Seven quantum particles joined as a network of 10 bonds: bounds from springs

Seven distinguishable particles of mass 1 move in the two-dimensional continuum at zero total momentum. They are bonded along 12, 15, 23, 34, 45, 46, 47, 56, 57, 67, and H = Σpᵢ²/2mᵢ + Σ_bonds v(r), with ħ = 1. Bound the ground-state energy E for v = −1/r and v = r.

Bounds are rounded outwards (lower ones down, upper ones up), and the constants in their formulas in the safe direction; error margins can move even an exact value by one in its last digit. Percentages come from the printed numbers.

If the kinetic energy is at least Σap², with each p conjugate to its bond, then E is at least the sum of the lowest levels e(a) of ap² + v. The naive split divides each particle's 1/2m equally among its bonds. Any springs kr²/2 on the bonds give a split that wastes nothing: if their ground state has ⟨r²⟩ = D on a bond, then a = kD²/2 and p = Σₗ⟨rₗ·r⟩pₗ/⟨r²⟩ (optimized Hall–Post). In the tables D, a and e are rounded down in turn, and sums count each bond of a row. For k = 1 the normal modes' z = ω² solve (z − 4)(z² − 7z + 9)(z³ − 9z² + 23z − 14) = 0, and are 0.885, 1.70, 3.25, 4, 4.86, 5.30, so Σω = ΣD ≈ 10.55.
bonds | naive a | D | a
12, 23 | 1/4 + 1/4 = 1/2 | 1.218783 | 0.742716
15, 34 | 1/4 + 1/8 = 3/8 | 1.158831 | 0.671444
45 | 1/8 + 1/8 = 1/4 | 0.924500 | 0.427350
46, 47, 56, 57 | 1/8 + 1/6 = 7/24 | 0.968812 | 0.469298
67 | 1/6 + 1/6 = 1/3 | 0.999999 | 0.499999

For v = −1/r, scaling gives e(a) = −1/a. The best springs obey k ∝ 1/D^(3/2), solved by iteration (0.05 s) and rounded.
bond | naive e | e at k = 1 | tuned k | D | a | e
12 (×2) | −2.000 | −1.347 | 0.31 | 2.1233 | 0.6988 | −1.432
15 (×2) | −2.667 | −1.490 | 0.41 | 1.7665 | 0.6397 | −1.564
45 | −4.000 | −2.341 | 1 | 0.9767 | 0.4769 | −2.097
46 (×4) | −3.429 | −2.131 | 0.95 | 1.0085 | 0.4831 | −2.070
67 | −3.000 | −2.001 | 0.92 | 1.0341 | 0.4919 | −2.033
Summing over bonds gives E ≥ −30.050 (naive), −18.540 (k = 1) and −18.402 (tuned k). Parabolas α + 1.16 kr²/2 that touch v lie above it, so envelope theory gives Σα + Σω ≤ −13.781 + 8.526 × √1.16, and E ≤ −4.598. A Gaussian with variances sD has ⟨H⟩ ≤ 2.1315/s − 11.098/√s, so E ≤ −14.445 at s = 0.148. Write it as exp(−ρ²/4s). Any function of this hyperradius ρ sees at most −0.71050∇² − 35.981/ρ in 12 dimensions, the operator that reproduces those terms, so E ≤ −15.059.
Thus −18.402 ≤ E ≤ −15.059. Relative to the best upper bound, the three splits fall short by 100%, 23% and 22%, and the envelope misses by 69%. Tuning the springs closes 4% of the gap left at k = 1.

For v = r, scaling gives e(a) ≥ 1.73721 a^(1/3). The best springs obey k ∝ 1/√D, solved by iteration (0.06 s) and rounded.
bond | naive e | e at k = 1 | tuned k | D | a | e
12 (×2) | 1.378 | 1.57323 | 0.84 | 1.324433 | 0.736731 | 1.56899
15 (×2) | 1.252 | 1.52120 | 0.87 | 1.236915 | 0.665532 | 1.51673
45 | 1.094 | 1.30851 | 1 | 0.937085 | 0.439064 | 1.32036
46 (×4) | 1.152 | 1.35000 | 0.98 | 0.981652 | 0.472183 | 1.35276
67 | 1.204 | 1.37882 | 0.96 | 1.015346 | 0.494845 | 1.37406
Summing over bonds gives E ≥ 12.166 (naive), 14.27619 (k = 1) and 14.27690 (tuned k). Parabolas α + 1.04 kr²/2 that touch v lie above it, so envelope theory gives Σα + Σω ≤ 5.194 + 10.138 × √1.04, and E ≤ 15.533. A Gaussian with variances sD has ⟨H⟩ ≤ 2.5343/s + 13.116 √s, so E ≤ 14.331 at s = 0.531. Functions of its hyperradius see at most −0.84477∇² + 3.8659 ρ in 12 dimensions, so E ≤ 14.318.
Thus 14.27690 ≤ E ≤ 14.318. Relative to the best upper bound, the three splits fall short by 15%, 0.29% and 0.29%, and the envelope misses by 8.5%. Tuning the springs closes 2% of the gap left at k = 1.